BC₃²²⁺ as a tall trigonal pyramid: a two-sided bound from Temple's inequality, with the next level bounded by Sturmians

An electron moves around these fixed nuclei, with positions (x, y, z) in bohr:
  1: charge 5 at (0, 0, 0.419)
  2: charge 6 at (0.231, 0, −0.081)
  3: charge 6 at (−0.115, 0.2, −0.081)
  4: charge 6 at (−0.115, −0.2, −0.081)
E is the ground-state energy. In atomic units, without the constant repulsion between the nuclei, H = −∇²/2 + V, where V is the sum over the nuclei of −(charge)/(distance from the nucleus). Write Δ for ∇².
A variational calculation with many Gaussians gives E ≈ −65.02 (computed). It guides the search, but the proof does not rely on it. The task is to bound E from both sides, without a basis set. Proved bounds are rounded outwards at each step, and the window comes from the printed bounds.

Let E₁ be the next level among states that are even in y, as the lowest one is. On these states (H − E)(H − E₁) ≥ 0, as no level lies between. For a trial state with mean ⟨H⟩ < E₁ and variance σ² = ⟨H²⟩ − ⟨H⟩², that gives
  ⟨H⟩ − σ²/(E₁ − ⟨H⟩) ≤ E ≤ ⟨H⟩ (Temple's inequality).
E₁ may be replaced by a proved lower bound that is still above ⟨H⟩, but not by a variational estimate, which is too high. So first bound E₁ from below.

Let T = (k² − ∇²)/2. By the Birman–Schwinger principle, H has as many levels below −k²/2 as −kT⁻¹V has eigenvalues above k. For one nucleus of charge Z, that operator's eigenvalues are Z/n, and its eigenfunctions are the Sturmians of shell n, which are hydrogen-like orbitals that all have the exponent k. Keep the shells n ≤ N on each nucleus, and raise its other eigenvalues to Z/(N + 1). In the inner product ⟨f|T|g⟩, that gives
  −kT⁻¹V ≤ C + F,
where the number C is the sum of Z/(N + 1) over the nuclei, and F is the sum of Z(1/n − 1/(N + 1)) times the projection on each shell that is kept. F has finite rank, so its eigenvalues are those of a small matrix of the Sturmians' overlaps. These are polynomials times exponentials, such as (1 + kR) exp(−kR) for two 1s Sturmians a distance R apart. If C plus F's second largest eigenvalue on these states is at most k, then E₁ ≥ −k²/2. Each step tries one more shell on each group of nuclei, up to N = 3, and keeps the best if it gains enough. Here are the smallest such k, rounded up, as shells are added, where N is listed for the groups of nuclei {1} and {2, 3, 4}:
  N | size of the matrix | C | k | F's two largest eigenvalues | −k²/2, rounded down
  1, 1 | 3 | 11.500 | 14.5 | 3.124, 2.938 | −105.2
  2, 1 | 6 | 10.667 | 13.9 | 3.336, 3.151 | −96.7
  1, 2 | 10 | 8.500 | 12.4 | 4.501, 3.883 | −76.9 (kept)
  2, 2 | 13 | 7.667 | 11.6 | 4.700, 3.858 | −67.3 (kept)
  1, 3 | 25 | 7.000 | 11.6 | 5.751, 4.550 | −67.3
  3, 2 | 19 | 7.250 | 11.2 | 4.910, 3.854 | −62.8
  2, 3 | 28 | 6.167 | 10.8 | 6.120, 4.577 | −58.4 (kept)
  3, 3 | 34 | 5.750 | 10.4 | 6.465, 4.617 | −54.1 (kept)
At k = 10.4, the condition was verified in interval arithmetic, which proves E₁ ≥ −54.1.

Terms that are alike share a coefficient, and are written as sums:
  Σ is over all the nuclei
  Σ_A is over nucleus 1
  Σ_B is over nuclei 2, 3 and 4
  Σ_K is over the pairs (2, 3), (2, 4) and (3, 4), 0.40 apart
  Σ_L is over the pairs (1, 2), (1, 3) and (1, 4), 0.55 apart
  Σ_T is over the triple (2, 3, 4)
  Σ_U is over the triples (1, 2, 3), (1, 2, 4) and (1, 3, 4)
Inside a sum, a, b and d are the electron's distances from the first, second and third nucleus. So |∇a| = 1 and Δa = 2/a, and c = ∇a·∇b is the cosine of the angle between the directions to the two nuclei. Also r² = x² + y² + z².

Now take ψ = P, with P a combination of Slater-like functions, so that Hψ = VP − ΔP/2. The variance is the mean square of Hψ/ψ − ⟨H⟩, the deviation of the local energy. The tables of regions show where that is large, but do not steer the search. Each round scans a fixed list of functions, with exponents and constants sized from the variational calculation, skipping any that are nearly combinations of those in use. Of the candidates that do not raise ⟨H⟩ too far, it keeps the one that gives the least σ². The others shown are sampled afterwards, favouring a low σ² or ⟨H⟩ but leaving out near-ties with the one kept. These rounds are only computed, and the last state is then treated rigorously.

Using the computed E, draw an exponent at random near 0.9√(−2E), and round it. Start with equal orbitals on all the nuclei, P = Σ(exp(−11a)).
Then ⟨H⟩ ≈ −51.60 and σ² ≈ 2800. As ⟨H⟩ is above −54.1, this gives no lower bound yet.

Round 1. The variance comes from these regions:
  region | probability | share of σ² | mean deviation there
  within 0.1 of nucleus 1 | 7% | 33% | 70
  within 0.1 of nucleus 2, 3 or 4 | 25% | 52% | 36
  in between | 64% | 14% | −20
  over 0.3 from every nucleus | 4% | 1% | −26
Some of the candidates have these Laplacians:
  f = Σ_B(a exp(−11a)), Δf = Σ_B((2/a − 44 + 121a) exp(−11a)).
  f = exp(−11√(0.05 + r²)), Δf = (121r²/(0.05 + r²) + 11r²/((0.05 + r²)√(0.05 + r²)) − 33/√(0.05 + r²)) exp(−11√(0.05 + r²)).
  f = Σ_K((a + b) exp(−5.5a − 5.5b)), Δf = Σ_K((2/a − 11(a + b)/a + 2/b − 11(a + b)/b − 22(1 + c) + 60.5(1 + c)(a + b)) exp(−5.5a − 5.5b)).
With the coefficients that minimize σ² for each of the 86 candidates, the results include:
  function | its coefficient | ⟨H⟩ | σ²
  Σ_B(a exp(−11a)) | 6.9 | −62.22 | 382
  exp(−11√(0.05 + r²)) | 21 | −61.91 | 288
  Σ_T(exp(−3.7a − 3.7b − 3.7d)) | 37 | −63.38 | 118
  Σ_U((a + b + d) exp(−3.7a − 3.7b − 3.7d)) | 18 | −62.14 | 74.6
  Σ_K((a + b) exp(−5.5a − 5.5b)) | 18 | −64.54 | 50.2
  Σ_T((a + b + d) exp(−3.7a − 3.7b − 3.7d)) | 37 | −64.54 | 53.7
Keep Σ_K((a + b) exp(−5.5a − 5.5b)). Rounded, P = Σ(exp(−11a)) + 20 Σ_K((a + b) exp(−5.5a − 5.5b)).
Then ⟨H⟩ ≈ −64.5 and σ² ≈ 51. Temple's correction is about 51/10 ≈ 5.1.

Round 2. The variance comes from these regions:
  region | probability | share of σ² | mean deviation there
  within 0.1 of nucleus 1 | under 0.5% | 37% | 40
  within 0.1 of nucleus 2, 3 or 4 | 12% | 33% | −9
  in between | 78% | 23% | 0.6
  over 0.3 from every nucleus | 10% | 7% | 5
Some of the candidates have these Laplacians:
  f = Σ_L((a + b)² exp(−5.5a − 5.5b)), Δf = Σ_L((4(a + b)/a − 11(a + b)²/a + 4(a + b)/b − 11(a + b)²/b + 4(1 + c) − 44(1 + c)(a + b) + 60.5(1 + c)(a + b)²) exp(−5.5a − 5.5b)).
  f = Σ_K(exp(−2.2a − 8.8b) + exp(−8.8a − 2.2b)), Δf = Σ_K((−4.4/a − 17.6/b + 4.84(17 + 8c)) exp(−2.2a − 8.8b) + (−17.6/a − 4.4/b + 4.84(17 + 8c)) exp(−8.8a − 2.2b)).
  f = Σ_L((b² − a²) exp(−30b)), Δf = Σ_L((60a²/b − 180b − 900a² + 120ac + 900b²) exp(−30b)).
  f = Σ_A(exp(−11a)/(0.2 + a)), Δf = Σ_A((−22/(a(0.2 + a)) + 121/(0.2 + a) − 2/(a(0.2 + a)²) + 22/(0.2 + a)² + 2/(0.2 + a)³) exp(−11a)).
  f = Σ_L(exp(−2.2a − 8.8b)), Δf = Σ_L((−4.4/a − 17.6/b + 4.84(17 + 8c)) exp(−2.2a − 8.8b)).
  f = z exp(−20√(0.05 + r²)), Δf = (400r²z/(0.05 + r²) + 20r²z/((0.05 + r²)√(0.05 + r²)) − 100z/√(0.05 + r²)) exp(−20√(0.05 + r²)).
With the coefficients that minimize σ² for each of the 85 candidates, the results include:
  function | its coefficient | ⟨H⟩ | σ²
  Σ_L((a + b)² exp(−5.5a − 5.5b)) | 4.9 | −64.45 | 46.8
  Σ_K(exp(−2.2a − 8.8b) + exp(−8.8a − 2.2b)) | 12 | −64.73 | 8.35
  Σ_L((b² − a²) exp(−30b)) | −0.60 | −64.52 | 44.0
  Σ_A(exp(−11a)/(0.2 + a)) | −0.12 | −64.68 | 18.3
  Σ_L(exp(−2.2a − 8.8b)) | 16 | −64.86 | 12.2
  z exp(−20√(0.05 + r²)) | no gain (meaning under about 1%)
Keep Σ_K(exp(−2.2a − 8.8b) + exp(−8.8a − 2.2b)). Rounded, P = Σ(exp(−11a)) + 80 Σ_K((a + b) exp(−5.5a − 5.5b)) + 12 Σ_K(exp(−2.2a − 8.8b) + exp(−8.8a − 2.2b)).
Then ⟨H⟩ ≈ −64.74 and σ² ≈ 8.4. Temple's correction is about 8.4/11 ≈ 0.76.

Round 3. The variance comes from these regions:
  region | probability | share of σ² | mean deviation there
  within 0.1 of nucleus 1 | under 0.5% | 3% | −19
  within 0.1 of nucleus 2, 3 or 4 | 14% | 5% | −0.1
  in between | 78% | 79% | −0.2
  over 0.3 from every nucleus | 8% | 13% | 2.2
Some of the candidates have these Laplacians:
  f = Σ_L(exp(−11a)/(0.2 + b)), Δf = Σ_L((−22/(a(0.2 + b)) + 121/(0.2 + b) − 2/(b(0.2 + b)²) + 22c/(0.2 + b)² + 2/(0.2 + b)³) exp(−11a)).
  f = Σ_L(ab exp(−10a − 10b)), Δf = Σ_L((2a/b + 2b/a − 20a(2 + c) − 20b(2 + c) + 2c + 200ab(1 + c)) exp(−10a − 10b)).
  f = exp(−20√(0.05 + r²)), Δf = (400r²/(0.05 + r²) + 20r²/((0.05 + r²)√(0.05 + r²)) − 60/√(0.05 + r²)) exp(−20√(0.05 + r²)).
  f = Σ_L(exp(−5.5a − 5.5b)), Δf = Σ_L((−11/a − 11/b + 60.5(1 + c)) exp(−5.5a − 5.5b)).
With the coefficients that minimize σ² for each of the 84 candidates, the results include:
  function | its coefficient | ⟨H⟩ | σ²
  Σ_L(exp(−11a)/(0.2 + b)) | 0.83 | −64.741 | 8.25
  Σ_L(ab exp(−10a − 10b)) | 880 | −64.934 | 4.14
  exp(−20√(0.05 + r²)) | 56 | −64.760 | 7.60
  Σ_L(exp(−5.5a − 5.5b)) | 54 | −64.971 | 2.92
  Σ_U(exp(−3.7a − 3.7b − 3.7d)) | 23 | −64.985 | 2.27
Keep Σ_U(exp(−3.7a − 3.7b − 3.7d)). Rounded, P = Σ(exp(−11a)) + 53 Σ_K((a + b) exp(−5.5a − 5.5b)) + 9.4 Σ_K(exp(−2.2a − 8.8b) + exp(−8.8a − 2.2b)) + 23 Σ_U(exp(−3.7a − 3.7b − 3.7d)).
Then ⟨H⟩ ≈ −64.98 and σ² ≈ 2.3. Temple's correction is about 2.3/11 ≈ 0.21.

Round 4. The variance comes from these regions:
  region | probability | share of σ² | mean deviation there
  within 0.1 of nucleus 1 | under 0.5% | 3% | −4
  within 0.1 of nucleus 2, 3 or 4 | 14% | 26% | −0.7
  in between | 79% | 56% | within ±0.05
  over 0.3 from every nucleus | 7% | 15% | 1.2
Some of the candidates have these Laplacians:
  f = Σ_L(a² exp(−11b)), Δf = Σ_L((6 − 22a²/b + 121a² − 44ac) exp(−11b)).
  f = Σ_K(exp(−11a − 5.5b) + exp(−5.5a − 11b)), Δf = Σ_K((−22/a − 11/b + 151.25 + 121c) exp(−11a − 5.5b) + (−11/a − 22/b + 151.25 + 121c) exp(−5.5a − 11b)).
  f = Σ_L((a + b) exp(−5.5a − 5.5b)), Δf = Σ_L((2/a − 11(a + b)/a + 2/b − 11(a + b)/b − 22(1 + c) + 60.5(1 + c)(a + b)) exp(−5.5a − 5.5b)).
  f = Σ_A(a³ exp(−11a)), Δf = Σ_A((12a − 88a² + 121a³) exp(−11a)).
With the coefficients that minimize σ² for each of the 83 candidates, the results include:
  function | its coefficient | ⟨H⟩ | σ²
  Σ_L(a² exp(−11b)) | no gain
  Σ_K(exp(−11a − 5.5b) + exp(−5.5a − 11b)) | −6.4 | −64.991 | 1.75
  Σ_L((a + b) exp(−5.5a − 5.5b)) | 9.8 | −64.994 | 1.93
  Σ_A(a³ exp(−11a)) | no gain
  Σ_B(a exp(−11a)) | 6.8 | −65.001 | 1.54
Keep Σ_B(a exp(−11a)). Rounded, P = Σ(exp(−11a)) + 40 Σ_K((a + b) exp(−5.5a − 5.5b)) + 9.5 Σ_K(exp(−2.2a − 8.8b) + exp(−8.8a − 2.2b)) + 23 Σ_U(exp(−3.7a − 3.7b − 3.7d)) + 7 Σ_B(a exp(−11a)).
Then ⟨H⟩ ≈ −65.00 and σ² ≈ 1.6. Temple's correction is about 1.6/11 ≈ 0.15.

Round 5. The variance comes from these regions:
  region | probability | share of σ² | mean deviation there
  within 0.1 of nucleus 1 | under 0.5% | 6% | −2
  within 0.1 of nucleus 2, 3 or 4 | 14% | 34% | within ±0.05
  in between | 79% | 49% | −0.1
  over 0.3 from every nucleus | 7% | 11% | 0.6
Some of the candidates have these Laplacians:
  f = Σ_L(exp(−11a)/(0.5 + b)), Δf = Σ_L((−22/(a(0.5 + b)) + 121/(0.5 + b) − 2/(b(0.5 + b)²) + 22c/(0.5 + b)² + 2/(0.5 + b)³) exp(−11a)).
  f = Σ_K(b² exp(−11a) + a² exp(−11b)), Δf = Σ_K((6 − 22b²/a + 121b² − 44bc) exp(−11a) + (6 − 22a²/b + 121a² − 44ac) exp(−11b)).
  f = Σ_K((a² − b²) exp(−20a) + (b² − a²) exp(−20b)), Δf = Σ_K((−120a + 40b²/a + 400a² − 400b² + 80bc) exp(−20a) + (40a²/b − 120b − 400a² + 80ac + 400b²) exp(−20b)).
  f = Σ_K(b exp(−11a) + a exp(−11b)), Δf = Σ_K((2/b − 22b/a + 121b − 22c) exp(−11a) + (2/a − 22a/b + 121a − 22c) exp(−11b)).
With the coefficients that minimize σ² for each of the 82 candidates, the results include:
  function | its coefficient | ⟨H⟩ | σ²
  Σ_L(exp(−11a)/(0.5 + b)) | −0.20 | −65.002 | 1.28
  Σ_L((a + b)² exp(−5.5a − 5.5b)) | 6.5 | −65.008 | 1.28
  Σ_K(b² exp(−11a) + a² exp(−11b)) | 2.1 | −65.001 | 1.12
  Σ_K((a² − b²) exp(−20a) + (b² − a²) exp(−20b)) | −2.7 | −65.002 | 1.02
  Σ_K(b exp(−11a) + a exp(−11b)) | 1.1 | −65.001 | 1.20
Keep Σ_K((a² − b²) exp(−20a) + (b² − a²) exp(−20b)). Rounded, P = Σ(exp(−11a)) + 40 Σ_K((a + b) exp(−5.5a − 5.5b)) + 11 Σ_K(exp(−2.2a − 8.8b) + exp(−8.8a − 2.2b)) + 29 Σ_U(exp(−3.7a − 3.7b − 3.7d)) + 19 Σ_B(a exp(−11a)) − 3 Σ_K((a² − b²) exp(−20a) + (b² − a²) exp(−20b)).
Then ⟨H⟩ ≈ −65.002 and σ² ≈ 1.1. Temple's correction is about 1.1/11 ≈ 0.10.

Round 6. The variance comes from these regions:
  region | probability | share of σ² | mean deviation there
  within 0.1 of nucleus 1 | under 0.5% | 5% | −4
  within 0.1 of nucleus 2, 3 or 4 | 14% | 7% | within ±0.05
  in between | 79% | 73% | within ±0.05
  over 0.3 from every nucleus | 7% | 15% | 0.6
Some of the candidates have these Laplacians:
  f = Σ_L((b² − a²) exp(−20b)), Δf = Σ_L((40a²/b − 120b − 400a² + 80ac + 400b²) exp(−20b)).
  f = exp(−11√(0.1 + r²)), Δf = (121r²/(0.1 + r²) + 11r²/((0.1 + r²)√(0.1 + r²)) − 33/√(0.1 + r²)) exp(−11√(0.1 + r²)).
  f = z exp(−11√(0.1 + r²))/(0.1 + r²), Δf = (−55z/((0.1 + r²)√(0.1 + r²)) − 10z/(0.1 + r²)² + 121r²z/(0.1 + r²)² + 55r²z/((0.1 + r²)²√(0.1 + r²)) + 8r²z/(0.1 + r²)³) exp(−11√(0.1 + r²)).
  f = Σ_A(a² exp(−11a)), Δf = Σ_A((6 − 66a + 121a²) exp(−11a)).
With the coefficients that minimize σ² for each of the 81 candidates, the results include:
  function | its coefficient | ⟨H⟩ | σ²
  Σ_T(exp(−3.7a − 3.7b − 3.7d)) | 15 | −65.0060 | 0.641
  Σ_L((b² − a²) exp(−20b)) | 1.4 | −65.0028 | 0.981
  exp(−11√(0.1 + r²)) | 23 | −65.0016 | 0.910
  z exp(−11√(0.1 + r²))/(0.1 + r²) | −16 | −65.0109 | 0.551
  Σ_A(a² exp(−11a)) | 10 | −65.0053 | 0.980
Keep z exp(−11√(0.1 + r²))/(0.1 + r²). Rounded, P = Σ(exp(−11a)) + 34 Σ_K((a + b) exp(−5.5a − 5.5b)) + 11.5 Σ_K(exp(−2.2a − 8.8b) + exp(−8.8a − 2.2b)) + 36 Σ_U(exp(−3.7a − 3.7b − 3.7d)) + 23 Σ_B(a exp(−11a)) − 3.7 Σ_K((a² − b²) exp(−20a) + (b² − a²) exp(−20b)) − 16z exp(−11√(0.1 + r²))/(0.1 + r²).
Then ⟨H⟩ ≈ −65.011 and σ² ≈ 0.56. Temple's correction is about 0.56/11 ≈ 0.051.
One more round still finds a gain, but only six rounds were planned, so stop here.

For the last state kept, integration with interval arithmetic on boxes, with separate bounds at the nuclei and far away, gives −65.0151 ≤ ⟨H⟩ ≤ −65.0063 and σ² ≤ 0.568. Temple's correction is at most 0.568/10.9 ≤ 0.0522, which proves −65.0673 ≤ E ≤ −65.0063, a window of 0.061.